The lowest level of charges 7 and 3 in a plane at R = 0.15, by local energies

In atomic units and in the 2D continuum, one electron has h = −∇²/2 − 7/r₁ − 3/r₂, with the two centres fixed 0.15 apart. Bound its lowest energy E.

Final and intermediate bounds are rounded outwards (lower ones down, upper ones up), with their coefficients and those of P rounded in the safe direction. Gaps come from the printed bounds.

1. The united atom. Giving the centres 7/10 and 3/10 of the kinetic energy makes h an average of two atoms of charge 10, whose lowest level here has n = 1/2: E ≥ −10²/(1/2) = −200.

2. Separation. Put ξ = (r₁ + r₂)/0.15, η = (r₂ − r₁)/0.15, x = (1 − η)/2 and ψ = (ξ + c)^σ·e^(βη − pξ)P(x), with σ = 1.5/(2p) − 1/2. Then hψ/ψ + 2p²/0.15² = (GP/P − f)/(2r₁r₂), where y = 1/(ξ + c),
f = σ[2pc + σ − 2(p(c² − 1) + c(σ − 1/2))y + (σ − 1)(c² − 1)y²] and GP = x(1 − x)(4(p² − β²)P + 4βP′ − P″) + (1 − 2x)((β − 0.6)P − (1/2)P′).
By Barta's inequality, P > 0 and GP ≥ P·max f prove that h is at least −2p²/R², with R the distance between the centres. P comes from the power series, and a polynomial is nonnegative on [0, 1] if its coefficients' running sums are.
At p = 1.22, σ = 1.5/2.44 − 1/2 ≈ 0.11475, and c = 1 gives f ≤ 0.294 + 0.089y ≤ 0.339 for 0 < y ≤ 1/2.
With β = 0.6, P = 1 − 0.7x + 0.7x² has GP − 0.339P = 0.011 + 0.2709x − 0.07042x² + 2.95904x³ − 3.15952x⁴, with running sums 0.011, 0.2819, 0.21148, 3.17052, 0.011.
So E ≥ −2·1.22²/0.15² = −29768/225 ≥ −132.303.
At p = 1.173, σ = 1.5/2.346 − 1/2 ≈ 0.13939, and c = 1.1 gives f ≤ 0.3792 + 0.0420y − 0.0251y² ≤ 0.3936 for 0 < y ≤ 1/2.1.
With β = 0.5, P = 1 − 0.9872x + 0.7431x² − 0.2127x³ + 0.1345x⁴ has GP − 0.3936P = 0.00009792x + 0.0004314048x² + 0.0004885148x³ + 0.0906190472x⁴ + 0.5145901952x⁵ − 0.605749802x⁶, with running sums 0, 0.00009792, 0.0005293248, 0.0010178396, 0.0916368868, 0.606227082, 0.00047728.
So E ≥ −2·1.173²/0.15² ≥ −122.305.
At p = 1.1703, σ = 1.5/2.3406 − 1/2 ≈ 0.14086, and c = 1.12 gives f ≤ 0.38911 + 0.02945y − 0.03078y² ≤ 0.39616 for 0 < y ≤ 1/2.12.
With β = 0.5, P = 1 − 0.9924x + 0.7312x² − 0.22x³ + 0.1249x⁴ − 0.0021x⁵ + 0.0151x⁶ has GP − 0.39616P = 0.00004 − 0.000002456x + 0.000346991536x² + 0.000979849296x³ − 0.000982416032x⁴ − 0.000375020636x⁵ + 0.16913012228x⁶ − 0.101151376208x⁷ − 0.067623966236x⁸, with running sums 0.00004, 0.000037544, 0.000384535536, 0.001364384832, 0.0003819688, 0.000006948164, 0.169137070444, 0.067985694236, 0.000361728.
So E ≥ −2·1.1703²/0.15² ≥ −121.743.

3. The reverse inequality. If GP ≤ fP everywhere, ψ is a trial state with energy at most −2p²/0.15². With c = 1.12, p = 1.1647 gives f ≥ 0.396255 + 0.029503y − 0.031348y² ≥ 0.39625.
With β = 0.5, P = 1 − 0.9925x + 0.71372x² − 0.22359x³ + 0.11406x⁴ − 0.00759x⁵ + 0.01039x⁶ + 0.00065x⁷ has GP − 0.39625P = −0.000027515x − 0.0000114873x² + 0.0000383186192x³ − 0.0001971526716x⁴ + 0.000052674654x⁵ − 0.000064632894x⁶ − 0.0023932061072x⁷ − 0.0520802564664x⁸ − 0.002876967834x⁹, with running sums 0, −0.000027515, −0.0000390023, −0.0000006836808, −0.0001978363524, −0.0001451616984, −0.0002097945924, −0.0026030006996, −0.054683257166, −0.057560225.
So E ≤ −2·1.1647²/0.15² ≤ −120.580.

Result: −121.743 ≤ E ≤ −120.580. Relative to the trial state's total binding, 120.580, the gaps are 65.9% (united atom), 9.7% (P of degree 2), 1.4% (P of degree 4) and 0.96% (P of degree 6). Numerical separation gives −121.583 (uncertified), 0.16 above the lower bound and 1.003 below the upper. At p = 1.1703, the best functions of ξ and η would have max f ≈ 0.396032 and min GP/P ≈ 0.397647 (uncertified), where the proof has 0.39616 for both.
With the centres' own energy 21/0.15, the total lies between 18.257 and 19.42, at least 116.257 above the separated limit −98.

Second case. One electron has h = −∇²/2 − 7/r₁ − 3/r₂, with the two centres fixed 0.23 apart.

1. The united atom. As in the last case.

2. Separation. Put ξ = (r₁ + r₂)/0.23, η = (r₂ − r₁)/0.23, x = (1 − η)/2 and ψ = (ξ + c)^σ·e^(βη − pξ)P(x), with σ = 2.3/(2p) − 1/2. Then hψ/ψ + 2p²/0.23² = (GP/P − f)/(2r₁r₂), where y = 1/(ξ + c),
f = σ[2pc + σ − 2(p(c² − 1) + c(σ − 1/2))y + (σ − 1)(c² − 1)y²] and GP = x(1 − x)(4(p² − β²)P + 4βP′ − P″) + (1 − 2x)((β − 0.92)P − (1/2)P′).
At p = 1.82, σ = 2.3/3.64 − 1/2 ≈ 0.13187, and c = 1 gives f ≤ 0.498 + 0.098y ≤ 0.547 for 0 < y ≤ 1/2.
With β = 1, P = 1 − 0.94x + 1.61x² has GP − 0.547P = 0.003 − 0.00142x + 4.534306x² + 10.44888x³ − 14.891856x⁴, with running sums 0.003, 0.00158, 4.535886, 14.984766, 0.09291.
So E ≥ −2·1.82²/0.23² = −66248/529 ≥ −125.233.
At p = 1.736, σ = 2.3/3.472 − 1/2 ≈ 0.16244, and c = 1.08 gives f ≤ 0.6356 + 0.0246y − 0.0226y² ≤ 0.6423 for 0 < y ≤ 1/2.08.
With β = 1.1, P = 1 − 0.925x + 0.762x² − 0.012x³ + 0.352x⁴ has GP − 0.6423P = 0.0002 + 0.0014115x + 0.0058682x² + 0.002568208x³ + 6.242947584x⁴ − 3.695738624x⁵ − 2.539603968x⁶, with running sums 0.0002, 0.0016115, 0.0074797, 0.010047908, 6.252995492, 2.557256868, 0.0176529.
So E ≥ −2·1.736²/0.23² ≥ −113.940.
At p = 1.725, σ = 2.3/3.45 − 1/2 ≈ 0.16667, and c = 1.08 gives f ≤ 0.6488 + 0.0244y − 0.0231y² ≤ 0.6552 for 0 < y ≤ 1/2.08.
With β = 1.2, P = 1 − 0.751x + 0.502x² − 0.012x³ + 0.165x⁴ + 0.123x⁵ + 0.115x⁶ has GP − 0.6552P = 0.0003 + 0.0024752x − 0.0013079x² + 0.0099349x³ + 0.000867x⁴ + 0.0126729x⁵ + 4.129987x⁶ − 3.42554x⁷ − 0.7063875x⁸, with running sums 0.0003, 0.0027752, 0.0014673, 0.0114022, 0.0122692, 0.0249421, 4.1549291, 0.7293891, 0.0230016.
So E ≥ −2·1.725²/0.23² = −112.5.

3. The reverse inequality. If GP ≤ fP everywhere, ψ is a trial state with energy at most −2p²/0.23². With c = 1.08, p = 1.717 gives f ≥ 0.65846 + 0.02408y − 0.02346y² ≥ 0.6584.
With β = 1.1, P = 1 − 0.9568x + 0.6278x² − 0.1752x³ + 0.1043x⁴ + 0.011x⁵ + 0.0177x⁶ + 0.0044x⁷ has GP − 0.6584P = −0.00003088x − 0.0005017408x² + 0.0002309976x³ + 0.000053012x⁴ − 0.002406898x⁵ + 0.0011975052x⁶ − 0.0780561748x⁷ − 0.2295703348x⁸ − 0.0305903664x⁹, with running sums 0, −0.00003088, −0.0005326208, −0.0003016232, −0.0002486112, −0.0026555092, −0.001458004, −0.0795141788, −0.3090845136, −0.33967488.
So E ≤ −2·1.717²/0.23² ≤ −111.458.

Result: −112.5 ≤ E ≤ −111.458. Relative to the trial state's total binding, 111.458, the gaps are 79.4% (united atom), 12.4% (P of degree 2), 2.2% (P of degree 4) and 0.93% (P of degree 6). Numerical separation gives −112.054 (uncertified). At p = 1.725, the best functions of ξ and η would have max f ≈ 0.65503 and min GP/P ≈ 0.66225 (uncertified), where the proof has 0.6552 for both.
With the centres' own energy 21/0.23, the total lies between −21.196 and −20.153, at least 76.804 above the separated limit −98.